E⊗e Jahn–Teller model with spin–orbit splitting: which of two sectors lies lower

A doublet (σz = ±1, σ₊ = σ₋† = |↑⟩⟨↓|) couples to the two circular components a and b of an untruncated vibration. In units of a's quantum,
H = a†a + b†b + 2.5σz + 0.2(aσ₊ + a†σ₋) + 0.2(b†σ₊ + bσ₋).
E₁ is the lowest energy among the states that H connects to |0,0,↓⟩ (no quanta in a, none in b), and E₂ the same for |0,0,↑⟩. Enclose E₂ − E₁.

Bounds are rounded outwards (lower ones down, upper ones up), and pivots are rounded down. Gaps come from the printed numbers.

First sector. aσ₊ annihilates |0,0,↓⟩, and b†σ₊ and a†σ₋ alternately generate |0,0,↓⟩, |0,1,↑⟩, |1,1,↓⟩, |1,2,↑⟩, |2,2,↓⟩, …. In this chain d(n) = ⟨n|H|n⟩ and β(n) = ⟨n−1|H|n⟩², counting sites from 0.
|j,j,↓⟩: d(2j) = j + j − 2.5 = 2j − 2.5, β(2j) = 0.04j.
|j,j+1,↑⟩: d(2j+1) = j + (j+1) + 2.5 = 2j + 3.5, β(2j+1) = 0.04(j+1).
Thus d = −2.5, 3.5, −0.5, 5.5, 1.5, 7.5, 3.5, 9.5, … and β = 0, 0.04, 0.04, 0.08, 0.08, 0.12, 0.12, 0.16, ….

Second sector. bσ₋ annihilates |0,0,↑⟩, and a†σ₋ and b†σ₊ alternately generate |0,0,↑⟩, |1,0,↓⟩, |1,1,↑⟩, |2,1,↓⟩, |2,2,↑⟩, ….
|j,j,↑⟩: d(2j) = j + j + 2.5 = 2j + 2.5, β(2j) = 0.04j.
|j+1,j,↓⟩: d(2j+1) = (j+1) + j − 2.5 = 2j − 1.5, β(2j+1) = 0.04(j+1).
Thus d = 2.5, −1.5, 4.5, 0.5, 6.5, 2.5, 8.5, 4.5, … and β = 0, 0.04, 0.04, 0.08, 0.08, 0.12, 0.12, 0.16, ….

In the first sector, ψ = (50, −2) has Σψ² = 2504 and Σdψ² = −6250 + 14 = −6236, and the links subtract 2(100√0.04) ≥ 40, so ⟨H⟩ ≤ (−6236 − 40)/2504 ≤ −2.506. For any weight q > 0, a link can lower the energy by at most qψ(n)² + (β/q)ψ(n−1)², by a completed square. So H ≥ diag R, with R(n) = d(n) − q(n) − β(n+1)/q(n+1) and q(0) = 0. In the second sector, q(2j) = 1.6j and q(2j+1) = 0.8(j+1) give
R(2j) = 2j + 2.5 − 1.6j − 0.05 = 0.4j + 2.45,
R(2j+1) = 2j − 1.5 − 0.8(j+1) − 0.025 = 1.2j − 2.325.
Beyond site 3, R(n) ≥ R(5) = 0.075 ≥ x = −1.517, so there the pivots of H − x, eliminated inwards by p(n) = d(n) − x − β(n+1)/p(n+1), are at least q(n). From q(4) = 3.2, rounding down:
p(3): 2.017 − 0.08/3.2 → 1.992
p(2): 6.017 − 0.08/1.992 → 5.976
p(1): 0.017 − 0.04/5.976 → 0.01
p(0): 4.017 − 0.04/0.01 → 0.017
All are positive, so E₂ ≥ −1.517 > −2.506 ≥ E₁.

Conversely, for E₂, ψ = (2, −50, 2) has Σψ² = 2508 and Σdψ² = 10 − 3750 + 18 = −3722, and the links subtract 2(100√0.04 + 100√0.04) ≥ 80, so ⟨H⟩ ≤ (−3722 − 80)/2508 ≤ −1.515. For E₁, q(2j) = 1.6j and q(2j+1) = 1.6(j+1) give
R(2j) = 2j − 2.5 − 1.6j − 0.025 = 0.4j − 2.525,
R(2j+1) = 2j + 3.5 − 1.6(j+1) − 0.025 = 0.4j + 1.875.
Beyond site 3, R(n) ≥ R(4) = −1.725 ≥ x = −2.508, and from q(4) = 3.2:
p(3): 8.008 − 0.08/3.2 → 7.983
p(2): 2.008 − 0.08/7.983 → 1.997
p(1): 6.008 − 0.04/1.997 → 5.987
p(0): 0.008 − 0.04/5.987 → 0.001
Hence 0.989 ≤ E₂ − E₁ ≤ −1.515 + 2.508 = 0.993.

With more digits, and the two gaps' sum relative to the splitting of about 0.990:
last site kept | E₁ | E₂ | both gaps/splitting | decided | time
1 | [−2.506688, −2.506659] | [−1.535, −1.509] | 0.026 | yes | 5 ms
2 | [−2.50668171, −2.50668142] | [−1.516663, −1.516606] | 5.8e-5 | yes | 6 ms
3 | [−2.5066815353, −2.5066815348] | [−1.51665145, −1.51665088] | 5.8e-7 | yes | 6 ms
So 0.99003008 ≤ E₂ − E₁ ≤ 0.99003066 from the last row, against 1 without the coupling. The last row's upper states have ⟨a†a⟩ ≈ 1.12e-5, ⟨b†b⟩ ≈ 0.00113 and ⟨σz⟩ ≈ −0.998, against ⟨a†a⟩ ≈ 0.998, ⟨b†b⟩ ≈ 0.00114 and ⟨σz⟩ ≈ −0.993 (uncertified).

With the couplings scaled by λ:
λ | E₂ − E₁
0.25 | [0.999, 1.000]
0.5 | [0.997, 0.998]
0.75 | [0.994, 0.995]
1 | [0.990, 0.991]
1.25 | [0.984, 0.985]
1.5 | [0.977, 0.978]
2 | [0.960, 0.961]